N-representability conditions along a potential curve: starting from 6 electrons in 6 orbitals of formyl cyanide with its C2–H bond stretched to 1.25 Å

We compare three geometries.
A. Formyl cyanide (C₂HNO, SMILES O=CC#N, with its heavy atoms numbered from the left), with its C2–H bond stretched from 1.11 to 1.25 Å. Bond lengths in Å: O–C2 1.20; C3–N 1.14.
B. Formyl cyanide, with its C2–H bond stretched from 1.11 to 1.45 Å. Bond lengths in Å: O–C2 1.20; C3–N 1.14.
C. Formyl cyanide, with its C2–H bond stretched from 1.11 to 2.00 Å. Bond lengths in Å: O–C2 1.20; C3–N 1.14.

We keep 6 electrons in 6 localized RHF/cc-pVDZ orbitals, and freeze the other 22. Filled in the mean field: 1 = π(O–C2), 2 = σ(C2–H), 3 = π(C3–N). Empty: 4 = σ*(C2–H), 5 = π*(O–C2), 6 = π*(C3–N).

H = Σ h_pq E_pq + ½ Σ (pq|rs)(E_pq E_rs − δ_qr E_ps), where E_pq = a_p†a_q + b_p†b_q, and a and b annihilate up and down electrons. Our bounds are for this finite model, defined by these rounded integrals, with h_pq = h_qp, (pq|rs) = (qp|rs) = (rs|pq) and all others zero. Repulsion integrals under 15 were replaced by their mean field. All energies are in millihartree. H leaves out the nuclear repulsion and the frozen electrons' energy, which change with the geometry, so only the gaps can be compared between geometries. Each integral is given at A/B/C.
h11 = −2280/−2257/−2220, h22 = −2529/−2355/−2016, h33 = −1911/−1905/−1891, h44 = −1798/−1819/−1788, h55 = −2030/−1996/−1934, h66 = −1515/−1506/−1487, h13 = −86/−83/−62, h15 = 144/128/108, h16 = 1/2/3, h24 = −238/−255/−290, h35 = 76/72/80, h36 = −139/−135/−127, h56 = 119/119/120
(11|11) = 578/582/593, (11|22) = 349/333/299, (11|33) = 211/211/210, (11|44) = 359/350/337, (11|55) = 533/532/530, (11|66) = 218/217/215, (22|22) = 664/605/489, (22|33) = 222/217/206, (22|44) = 606/562/470, (22|55) = 428/408/365, (22|66) = 227/222/208, (33|33) = 518/518/518, (33|44) = 218/213/204, (33|55) = 241/242/245, (33|66) = 527/528/528, (44|44) = 603/569/489, (44|55) = 429/415/389, (44|66) = 223/218/207, (55|55) = 564/564/564, (55|66) = 248/248/249, (66|66) = 566/566/567
(15|15) = 159/158/155, (24|24) = 155/156/157, (25|25) = 31/29/24, (36|36) = 152/152/152, (45|45) = 23/23/21
(11|15) = 88/90/96, (11|16) = −40/−40/−40, (11|24) = 79/83/93, (11|35) = −36/−36/−36, (11|36) = 39/38/38, (22|13) = 21/19/17, (22|15) = −91/−83/−67, (22|24) = 22/24/25, (22|35) = −30/−28/−25, (22|36) = 43/41/36, (33|13) = 0/0/−15, (33|15) = −34/−35/−35, (33|16) = 29/28/27, (33|24) = 29/32/40, (33|35) = 41/41/42, (33|36) = −23/−23/−21, (44|13) = 20/18/16, (44|15) = −77/−68/−45, (44|16) = −16/−15/−15, (44|35) = −30/−29/−26, (44|36) = 41/39/36, (55|13) = 18/19/21, (55|16) = −32/−32/−30, (55|24) = 110/116/129, (55|35) = −41/−41/−42, (55|36) = 50/50/51, (66|13) = 0/0/−16, (66|15) = −35/−34/−34, (66|16) = 31/31/30, (66|24) = 32/34/42, (66|35) = 41/41/42, (66|36) = −31/−32/−33
(12|25) = −18/−16/0, (13|15) = −16/−15/0, (13|36) = 18/18/17, (15|24) = −35/−36/−36, (15|56) = −19/−19/−17, (25|45) = 24/23/21, (36|56) = 19/19/20

We want one set of conditions that bounds the energy E of the lowest singlet well at all three geometries. Which are needed where? The variational 2-RDM (two-electron reduced density matrix) lower bound, or bootstrap, is a semidefinite program. Its unknowns are the one- and two-body moments (expectation values), and it minimizes ⟨H⟩ under conditions that the true state meets. The moments that it finds, the minimizer, need not be those of any state. They can be taken real, and averaged over spin rotations and the changes of orbitals' signs that leave H unchanged. We start with the sum rules ⟨N⟩ = 6, ⟨E_pq N⟩ = 6⟨E_pq⟩ and ⟨S²⟩ = 0, and with ⟨O†O⟩ ≥ 0 for every O that removes two electrons (the P condition), adds two (Q) or moves one (G). At each step we try further conditions, going on to larger ones, up to a limit, if none gains much. We shortlist them by their results, and from that list keep the cheapest that lowers the largest gap at least half as much as the best.

For orbital 1, say, α1 = a1†a1, β1 = b1†b1, α1′ = 1 − α1, n1 = E11, m1 = 2 − n1, and z1 and d1 project on zero and double occupation. Numbers are computed in floating point unless they are called proved. Proved bounds are rounded outwards. Unproved energies and gains can be off by 1 in their last digit, as we round them so that they add up. Working uses the printed numbers, an expectation value given without working uses the unrounded moments, and a 0 may be a small number rounded.

The upper bounds come from trial states. Their main configurations are given as the number of electrons in each orbital, with their weights rounded down.
At A, the lowest singlet eigenvector is at −8627.778, with 222000 92.2%, 022020 3.2%, 220002 2.7%, 202200 1.0%, 122010 0.15%, 112110 0.12%.
At B, the lowest singlet eigenvector is at −8365.366, with 222000 91.6%, 022020 3.1%, 220002 2.7%, 202200 1.7%, 112110 0.16%, 122010 0.13%.
At C, the lowest singlet eigenvector is at −7890.119, with 222000 88.0%, 202200 5.2%, 022020 2.7%, 220002 2.6%, 122010 0.22%, 112110 0.20%.

Step 1. P, Q and G leave gaps of 2.526, 3.166 and 4.762.

We look at A. We show a few of the moments, rounded, in units of 10⁻⁵. We mostly pick ones that differ a lot from the trial state's, or that a test below depends on.
moment | meaning | trial state | minimizer
d4 | σ*(C2–H) doubly occupied | 1109 | 1259
m1m3 | holes in π(O–C2) times holes in π(C3–N) | 439 | 3251
m1n6 | holes in π(O–C2) times electrons in π*(C3–N) | 599 | 3692
m2n4 | holes in σ(C2–H) times electrons in σ*(C2–H) | 4579 | 5383
n5n6 | electrons in π*(O–C2) times electrons in π*(C3–N) | 585 | 3537
E42² | a pair from σ(C2–H) to σ*(C2–H) | −20916 | −21901
E52² | a pair from σ(C2–H) to π*(O–C2) | −3632 | −7519
Against the trial state, the minimizer changes the terms of H that move no electrons by +5.11. Among the others, it saves most on moving a pair from σ(C2–H) to σ*(C2–H) (−1.53), then a pair from σ(C2–H) to π*(O–C2) (−1.21), then an electron from π(O–C2) to π*(C3–N) (−1.18).
With K = n4 + n5 + n6 electrons excited, ⟨K(K − 1)⟩/⟨K⟩ would be 1 for double excitations alone. It is 1.08 in the trial state and 1.96 in the minimizer, whose excitations come in larger bunches.

To find the numbered tests, we scan thousands of simple inequalities at the minimizer, and pick a few that it breaks, favouring short ones with a large estimated gain.

(1) X = α4 + β4 − α2′ takes integer values, so X(X − 1) ≥ 0.
⟨½X(X − 1)⟩ = ⟨α2′ − α2′α4 − α2′β4 + α4β4⟩ = 1406 − 1371 − 1321 + 1259 = −27, which is impossible. The trial state gives 36. Mixing in 27/63 ≈ 43% of the trial state would repair it, so alone it can close at most that much of the gap.

We look at B. The unit is now 10⁻⁴.
moment | meaning | trial state | minimizer
m2n4 | holes in σ(C2–H) times electrons in σ*(C2–H) | 769 | 879
m3n4 | holes in π(C3–N) times electrons in σ*(C2–H) | 24 | 444
n4n6 | electrons in σ*(C2–H) times electrons in π*(C3–N) | 24 | 432
E42² | a pair from σ(C2–H) to σ*(C2–H) | −2709 | −2813
E52² | a pair from σ(C2–H) to π*(O–C2) | −359 | −846
Against the trial state, the minimizer changes the terms of H that move no electrons by +6.13. Among the others, it saves most on moving a pair from σ(C2–H) to σ*(C2–H) (−1.61), then an electron from π(O–C2) to π*(C3–N) (−1.60), then two electrons from π(O–C2) and σ(C2–H) to σ*(C2–H) and π*(O–C2) (−1.41).
⟨K(K − 1)⟩/⟨K⟩ is 2.33, against 1.10 in the trial state.

Erdahl's T1 condition is ⟨O†O + OO†⟩ ≥ 0 for any sum O of products of three annihilators. The three-body terms cancel.
(2) This tests the amplitude for moving a pair from σ(C2–H) to π*(O–C2) with the T1 operators u = a2b2a4 and v = a4a5b5, writing (u,v) for ⟨u†v + vu†⟩.
(u,u) = ⟨α2β2α4 + α2′β2′α4′⟩ = ⟨α4 + α2′β2′ − α2′α4 − β2′α4⟩ = 223 + 221 − 223 − 216 = 5
(v,v) = ⟨α4α5β5 + α4′α5′β5′⟩ = ⟨1 − α4 − α5 − β5 + α4α5 + α4β5 + α5β5⟩ = 10000 − 223 − 384 − 384 + 102 + 103 + 359 = 9573
(u,v) = ⟨a5†b5†b2a2⟩ = −423
For O = 20u + v, (O,O) = 400(5) + 9573 + 40(−423) = −5347, which is impossible. The trial state gives 3685.

We look at C.
moment | meaning | trial state | minimizer
m1m3 | holes in π(O–C2) times holes in π(C3–N) | 43 | 646
m1n6 | holes in π(O–C2) times electrons in π*(C3–N) | 61 | 681
n4n6 | electrons in σ*(C2–H) times electrons in π*(C3–N) | 73 | 540
E61 | an electron from π(O–C2) to π*(C3–N) | 100 | 83
E61m2 | an electron from π(O–C2) to π*(C3–N), times holes in σ(C2–H) | 64 | 827
Against the trial state, the minimizer changes the terms of H that move no electrons by +8.19. Among the others, it saves most on moving an electron from π(O–C2) to π*(C3–N) (−2.71), then two electrons from π(O–C2) and σ(C2–H) to σ*(C2–H) and π*(O–C2) (−2.10), then a pair from σ(C2–H) to σ*(C2–H) (−1.96).
⟨K(K − 1)⟩/⟨K⟩ is 2.31, against 1.15 in the trial state.

(3) This tests the amplitude for moving an electron from π(O–C2) to π*(C3–N) with the T1 operators u = a1b2a5, v = a1a4b5 and w = b2a5a6.
(u,u) = ⟨α1β2α5 + α1′β2′α5′⟩ = ⟨α5 + α1′β2′ − α1′α5 − β2′α5⟩ = 389 + 176 − 370 − 180 = 15
(v,v) = ⟨α1α4β5 + α1′α4′β5′⟩ = ⟨α1′ − α1′α4 − α1′β5 + α4β5⟩ = 380 − 167 − 345 + 170 = 38
(w,w) = ⟨β2α5α6 + β2′α5′α6′⟩ = ⟨β2′ − β2′α5 − β2′α6 + α5α6⟩ = 637 − 180 − 124 + 150 = 483
(u,v) = ⟨−a4†b5†b2a5⟩ = 32
(u,w) = ⟨−a6†a1β2′ + a6†a1α5⟩ = −221 + 1 = −220
(v,w) = 0
For O = 3u − v + w, (O,O) = 9(15) + 38 + 483 − 6(32) + 6(−220) − 2(0) = −856, which is impossible. The trial state gives 526.

(4) X = α2′ + β2′ + α6 − α4 − β4 takes integer values, so X(X − 1) ≥ 0.
⟨½X(X − 1)⟩ = ⟨α4 + β4 + α2′β2′ − α2′α4 − β2′α4 − α2′β4 − β2′β4 + α2′α6 + β2′α6 + α4β4 − α4α6 − β4α6⟩ = 629 + 629 + 623 − 629 − 618 − 618 − 629 + 122 + 124 + 609 − 134 − 136 = −28, which is impossible. The trial state gives 3.1.

T2 is like T1, but for products of a creator followed by two annihilators. Braces limit O to some orbitals. Three sets in braces give the orbitals for each of O's three factors. We can ask that a few orbitals have a positive reduced density matrix, with only the electron numbers and spins that the other orbitals can complete. Its higher moments are new unknowns, shared with any other condition on those orbitals.
A condition's cost is its number of Lagrange multipliers: one for an equation or inequality, and r(r + 1)/2 for each spin block with r rows, which makes 2034 for P, Q and G. Its gain is the rise in the bound when we add it and solve again.
To search for good orbitals for a type of condition, we estimate the gains of many choices at one geometry, solve with up to three of the most promising, and list the best at that geometry. Other candidates may just take the orbitals of a numbered test. In all we solve with 20 conditions, and list 12.
condition | cost | gain at A | gain at B | gain at C | largest gap
(1) alone | 1 | 0.023 | 0.013 | 0.001 | 4.761
(4) alone | 1 | 0.002 | 0.007 | 0.040 | 4.722
(3) with any coefficients | 6 | 0.114 | 0.306 | 0.393 | 4.369
T2 on {1,6}†{2}{6} | 13 | 0.105 | 0.342 | 0.600 | 4.162
(1) for every choice of orbitals | 30 | 0.023 | 0.013 | 0.001 | 4.761
T1 on {2,4,5} | 37 | 0.434 | 0.474 | 0.449 | 4.313
T2 on {5,6} | 39 | 0.098 | 0.115 | 0.100 | 4.662
density matrix of {2,4,5} | 105 | 0.923 | 1.164 | 1.166 | 3.596
density matrix of {2,4,6} | 105 | 0.181 | 0.262 | 0.192 | 4.570
(2) for every choice of orbitals | 120 | 0.145 | 0.237 | 0.240 | 4.522
T2 on {1,5}†{2,4}{4,5} | 126 | 0.313 | 0.524 | 0.584 | 4.178
T1 on {2,4}{4,5}{1,2,5} | 130 | 0.686 | 0.909 | 1.064 | 3.698
We keep T2 on {1,6}†{2}{6}, and the gaps become 2.421, 2.824 and 4.162.

Step 2. The largest gap is at C.
moment | meaning | trial state | minimizer
m1m2 | holes in π(O–C2) times holes in σ(C2–H) | 118 | 1010
m1n4 | holes in π(O–C2) times electrons in σ*(C2–H) | 118 | 977
m2n4 | holes in σ(C2–H) times electrons in σ*(C2–H) | 2295 | 2467
E52² | a pair from σ(C2–H) to π*(O–C2) | −308 | −926
E51E42 | electrons from π(O–C2) to π*(O–C2) and from σ(C2–H) to σ*(C2–H) | 879 | 1178
⟨K(K − 1)⟩/⟨K⟩ is 2.09, against 1.15 in the trial state.

(5) This tests the amplitude for moving a pair from π(O–C2) to π*(O–C2) with the T1 operators u = a2b2a4, v = a1b1a4 and w = a4a5b5.
(u,u) = ⟨α2β2α4 + α2′β2′α4′⟩ = ⟨α4 + α2′β2′ − α2′α4 − β2′α4⟩ = 622 + 612 − 622 − 612 = 0
(v,v) = ⟨α1β1α4 + α1′β1′α4′⟩ = ⟨α4 + α1′β1′ − α1′α4 − β1′α4⟩ = 622 + 340 − 246 − 243 = 473
(w,w) = ⟨α4α5β5 + α4′α5′β5′⟩ = ⟨1 − α4 − α5 − β5 + α4α5 + α4β5 + α5β5⟩ = 10000 − 622 − 394 − 394 + 217 + 222 + 351 = 9380
(u,v) = ⟨a2†b2†b1a1⟩ = 29
(u,w) = ⟨a5†b5†b2a2⟩ = −463
(v,w) = ⟨a5†b5†b1a1⟩ = −1763
For O = 11u + 3v + w, (O,O) = 121(0) + 9(473) + 9380 + 66(29) + 22(−463) + 6(−1763) = −5213, which is impossible. The trial state gives 4766. So alone it can close at most 5213/9979 ≈ 52% of the gap.

(6) X = m2 − n4, or 2 less the electrons in σ(C2–H) and σ*(C2–H), takes integer values, so X² ≥ X.
⟨X⟩ = ⟨m2 − n4⟩ = 1271 − 1244 = 27
⟨X²⟩ = ⟨m2 + n4 + 2 z2 + 2 d4 − 2 m2n4⟩ = 1271 + 1244 + 2(612) + 2(602) − 2(2467) = 9
⟨½X(X − 1)⟩ = ½(9) − ½(27) = −9, which is impossible. The trial state gives 2.9.

T2′ extends T2 by letting each of its two squares add its own single annihilators, on any of the same orbitals, to O. Doublet or quartet limits O to that spin.
We solve with 21 conditions, and list 10.
condition | cost | gain at A | gain at B | gain at C | largest gap
(5) alone | 1 | 0.158 | 0.135 | 0.096 | 4.066
(6) for every choice of orbitals | 15 | 0.011 | 0.028 | 0.081 | 4.081
density matrix of {2,4} | 15 | 0.018 | 0.034 | 0.081 | 4.081
T1 on {1}{3,5}{5,6} | 34 | 0.260 | 0.273 | 0.337 | 3.825
T1 on {2,4,5} | 37 | 0.430 | 0.476 | 0.462 | 3.700
T2 on {5,6} | 39 | 0.089 | 0.124 | 0.165 | 3.997
T1 on {4}{1,2,5}{1,2,5} | 51 | 0.506 | 0.536 | 0.297 | 3.865
T2′ on {5,6} | 81 | 0.089 | 0.124 | 0.165 | 3.997
quartet T2 on {2,4,5}†{1,4,5}{2,4,5} | 171 | 0.562 | 0.693 | 0.975 | 3.187
T1 on {1,2,4,5} | 220 | 0.919 | 1.018 | 1.356 | 2.806
We keep quartet T2 on {2,4,5}†{1,4,5}{2,4,5}, and the gaps become 1.859, 2.131 and 3.187.

Step 3. The largest gap is at C.
moment | meaning | trial state | minimizer
m1m3 | holes in π(O–C2) times holes in π(C3–N) | 43 | 323
m1n6 | holes in π(O–C2) times electrons in π*(C3–N) | 61 | 382
m2n4 | holes in σ(C2–H) times electrons in σ*(C2–H) | 2295 | 2401
m2n5 | holes in σ(C2–H) times electrons in π*(O–C2) | 126 | 287
E61 | an electron from π(O–C2) to π*(C3–N) | 100 | 117
⟨K(K − 1)⟩/⟨K⟩ is 1.49, against 1.15 in the trial state.

(7) This tests the amplitude for moving an electron from π*(O–C2) to π*(C3–N) with the T1 operators u = a2a4b5, v = a2b4a6 and w = b2a4a6.
(u,u) = ⟨α2α4β5 + α2′α4′β5′⟩ = ⟨α2′ − α2′α4 − α2′β5 + α4β5⟩ = 622 − 608 − 75 + 63 = 2
(v,v) = ⟨α2β4α6 + α2′β4′α6′⟩ = ⟨α2′ − α2′β4 − α2′α6 + β4α6⟩ = 622 − 592 − 42 + 56 = 44
(w,w) = ⟨β2α4α6 + β2′α4′α6′⟩ = ⟨β2′ − β2′α4 − β2′α6 + α4α6⟩ = 622 − 592 − 42 + 50 = 38
(u,v) = ⟨−a6†b4†b5a4⟩ = 29
(u,w) = ⟨−a6†b2†b5a2⟩ = 9
(v,w) = ⟨−a2†b4†b2a4⟩ = −16
For O = 2u − v − w, (O,O) = 4(2) + 44 + 38 − 4(29) − 4(9) + 2(−16) = −94, which is impossible. The trial state gives 5.9.

We solve with 15 conditions, and list 7.
condition | cost | gain at A | gain at B | gain at C | largest gap
T1 on {2}{4}{5,6} | 13 | 0.279 | 0.299 | 0.184 | 3.003
T2 on {5,6} | 39 | 0.106 | 0.128 | 0.183 | 3.004
T2′ on {5,6} | 81 | 0.106 | 0.128 | 0.183 | 3.004
T2 on {1,3,5,6}†{6}{3,5} | 172 | 0.318 | 0.333 | 0.397 | 2.790
T2 on {1,5,6}†{6}{1,3,5} | 216 | 0.366 | 0.406 | 0.461 | 2.726
T2 on {1,5,6}†{1,5}{5,6} | 276 | 0.307 | 0.320 | 0.362 | 2.825
density matrices of {1,5,6}, {2,5,6} and {3,5,6} | 315 | 0.876 | 0.902 | 1.148 | 2.039
We keep the density matrices of {1,5,6}, {2,5,6} and {3,5,6}, and the gaps become 0.983, 1.229 and 2.039.

Step 4. The largest gap is at C.
moment | meaning | trial state | minimizer
m1m2 | holes in π(O–C2) times holes in σ(C2–H) | 118 | 216
m1n4 | holes in π(O–C2) times electrons in σ*(C2–H) | 118 | 201
m2n4 | holes in σ(C2–H) times electrons in σ*(C2–H) | 2295 | 2372
E31 | an electron from π(O–C2) to π(C3–N) | 52 | 93
E51E42 | electrons from π(O–C2) to π*(O–C2) and from σ(C2–H) to σ*(C2–H) | 879 | 1045

(8) X = α4 + β5 − α2′ takes integer values, so X(X − 1) ≥ 0.
⟨½X(X − 1)⟩ = ⟨α2′ − α2′α4 − α2′β5 + α4β5⟩ = 606 − 602 − 51 + 44 = −3, which is impossible. The trial state gives 0.2.

(9) This tests the amplitude for moving an electron from π(O–C2) to π(C3–N) with the T1 operators u = a1a5a6 and v = a3a5a6.
(u,u) = ⟨α1α5α6 + α1′α5′α6′⟩ = ⟨α1′ − α1′α5 − α1′α6 + α5α6⟩ = 367 − 354 − 35 + 22 = 0
(v,v) = ⟨α3α5α6 + α3′α5′α6′⟩ = ⟨α3′ − α3′α5 − α3′α6 + α5α6⟩ = 324 − 28 − 313 + 22 = 5
(u,v) = ⟨−a3†a1 + a3†a1α5 + a3†a1α6⟩ = −47 + 1 + 27 = −19
For O = u + v, (O,O) = 0 + 5 + 2(−19) = −33, which is impossible. The trial state gives 0.2.

We solve with 35 conditions, and list 12. From a long list like this one we also drop some at random, but never the best of all at that geometry.
condition | cost | gain at A | gain at B | gain at C | largest gap
(9) alone | 1 | 0.023 | 0.051 | 0.089 | 1.950
(8) for every choice of orbitals | 60 | 0.090 | 0.078 | 0.028 | 2.011
density matrix of {2,4,5} | 105 | 0.201 | 0.251 | 0.330 | 1.709
T1 on {1,3,5,6} | 220 | 0.250 | 0.308 | 0.395 | 1.644
T2 on {1,2,4}†{1,2}{1,4} | 276 | 0.167 | 0.192 | 0.182 | 1.857
T2 on {1,4}†{2,5}{1,4,5} | 308 | 0.120 | 0.125 | 0.082 | 1.957
T1 on {1,2}{1,2,4}{2,3,4,5} | 328 | 0.218 | 0.291 | 0.439 | 1.600
T1 on {4,5}{1,2,3}{1,4,6} | 587 | 0.342 | 0.425 | 0.591 | 1.448
T2′ on {2,4,5} | 606 | 0.168 | 0.218 | 0.239 | 1.800
quartet T2 on {1,3,5,6}†{1,3,4,5}{2,3,4,5} | 820 | 0.328 | 0.414 | 0.595 | 1.444
density matrix of {1,2,4,5} | 860 | 0.465 | 0.563 | 0.994 | 1.045
T1 on {1,2,4,5,6} | 875 | 0.418 | 0.506 | 0.773 | 1.266
We keep T1 on {4,5}{1,2,3}{1,4,6}, and the gaps become 0.641, 0.804 and 1.448.

Step 5. The largest gap is at C.
moment | meaning | trial state | minimizer
m2n4 | holes in σ(C2–H) times electrons in σ*(C2–H) | 2295 | 2366
m2n6 | holes in σ(C2–H) times electrons in π*(C3–N) | 74 | 150
n4n6 | electrons in σ*(C2–H) times electrons in π*(C3–N) | 73 | 154
E42² | a pair from σ(C2–H) to σ*(C2–H) | −4606 | −4659
E12E52 | electrons from σ(C2–H) to π(O–C2) and from σ(C2–H) to π*(O–C2) | −10 | −17

(10) This tests the amplitude for moving two electrons from σ(C2–H) to π(O–C2) and π*(O–C2) with the T1 operators u = a2b2a4, v = a2a4b4 and w = a1a4b5.
(u,u) = ⟨α2β2α4 + α2′β2′α4′⟩ = ⟨α4 + α2′β2′ − α2′α4 − β2′α4⟩ = 602 + 583 − 601 − 582 = 2
(v,v) = ⟨α2α4β4 + α2′α4′β4′⟩ = ⟨α2′ − α2′α4 − α2′β4 + α4β4⟩ = 604 − 601 − 582 + 580 = 1
(w,w) = ⟨α1α4β5 + α1′α4′β5′⟩ = ⟨α1′ − α1′α4 − α1′β5 + α4β5⟩ = 355 − 36 − 318 + 32 = 33
(u,v) = ⟨b4†b2α2′ − b4†b2α4⟩ = 57 − 59 = −2
(u,w) = ⟨−a1†b5†b2a2⟩ = 8
(v,w) = ⟨a1†b5†b4a2⟩ = 4
For O = 3u + 3v − w, (O,O) = 9(2) + 9(1) + 33 + 18(−2) − 6(8) − 6(4) = −48, which is impossible. The trial state gives 28.6.

We solve with 22 conditions, and list 11.
condition | cost | gain at A | gain at B | gain at C | largest gap
T1 on {1,2}{2,4}{4,5} | 88 | 0.001 | 0.001 | 0.023 | 1.425
T1 on {1,2,4,5} | 220 | 0.037 | 0.048 | 0.119 | 1.329
T2 on {1,2,4} | 423 | 0.015 | 0.015 | 0.040 | 1.408
T2′ on {2,4,5} | 606 | 0.021 | 0.029 | 0.067 | 1.381
T1 on {1,2,3,5,6} | 875 | 0.140 | 0.153 | 0.198 | 1.250
T1 on {1,2,4,5,6} | 875 | 0.104 | 0.125 | 0.263 | 1.185
density matrices of {1,2,4,5} and {1,3,5,6} | 1720 | 0.373 | 0.469 | 0.890 | 0.558
T2 on {1,2,4,5}†{2,4,5}{2,4,6} | 1896 | 0.175 | 0.207 | 0.469 | 0.979
all of T1 | 2695 | 0.270 | 0.317 | 0.515 | 0.933
T2′ on {1,2,4,5} | 2928 | 0.138 | 0.181 | 0.457 | 0.991
T2′ on {1,2,4,5,6}†{1,2,4,5}{1,2,4,5} | 4560 | 0.379 | 0.491 | 0.978 | 0.470
We keep the density matrices of {1,2,4,5} and {1,3,5,6}, and the gaps become 0.268, 0.335 and 0.558.

The non-parallelity error, the largest gap less the smallest, has gone from 2.236 to 0.290. For comparison, P, Q and G would leave 0.449, 0.590 and 1.179 with all of T1 at a cost of 2695, or 0.019, 0.035 and 0.079 with all of T2′ at a cost of 30201.

For the conditions that we kept, the Lagrange multipliers write H as a constant plus terms with nonnegative expectation values (a sum-of-squares certificate, too long to print). Rounding them and the trial states, checking in exact arithmetic and rounding the result outwards proves −8628.047 ≤ E(A) ≤ −8627.777, −8365.702 ≤ E(B) ≤ −8365.365 and −7890.678 ≤ E(C) ≤ −7890.118.
Evaluating the certificate in the trial state shows where the remaining gap at C is, rounded so as to add up: 0.001 in Q, 0.218 in G, 0.048 in the density matrices of {1,5,6}, {2,5,6} and {3,5,6}, 0.176 in T1 on {4,5}{1,2,3}{1,4,6} and 0.115 in the density matrices of {1,2,4,5} and {1,3,5,6}. The other conditions have under 0.001 each.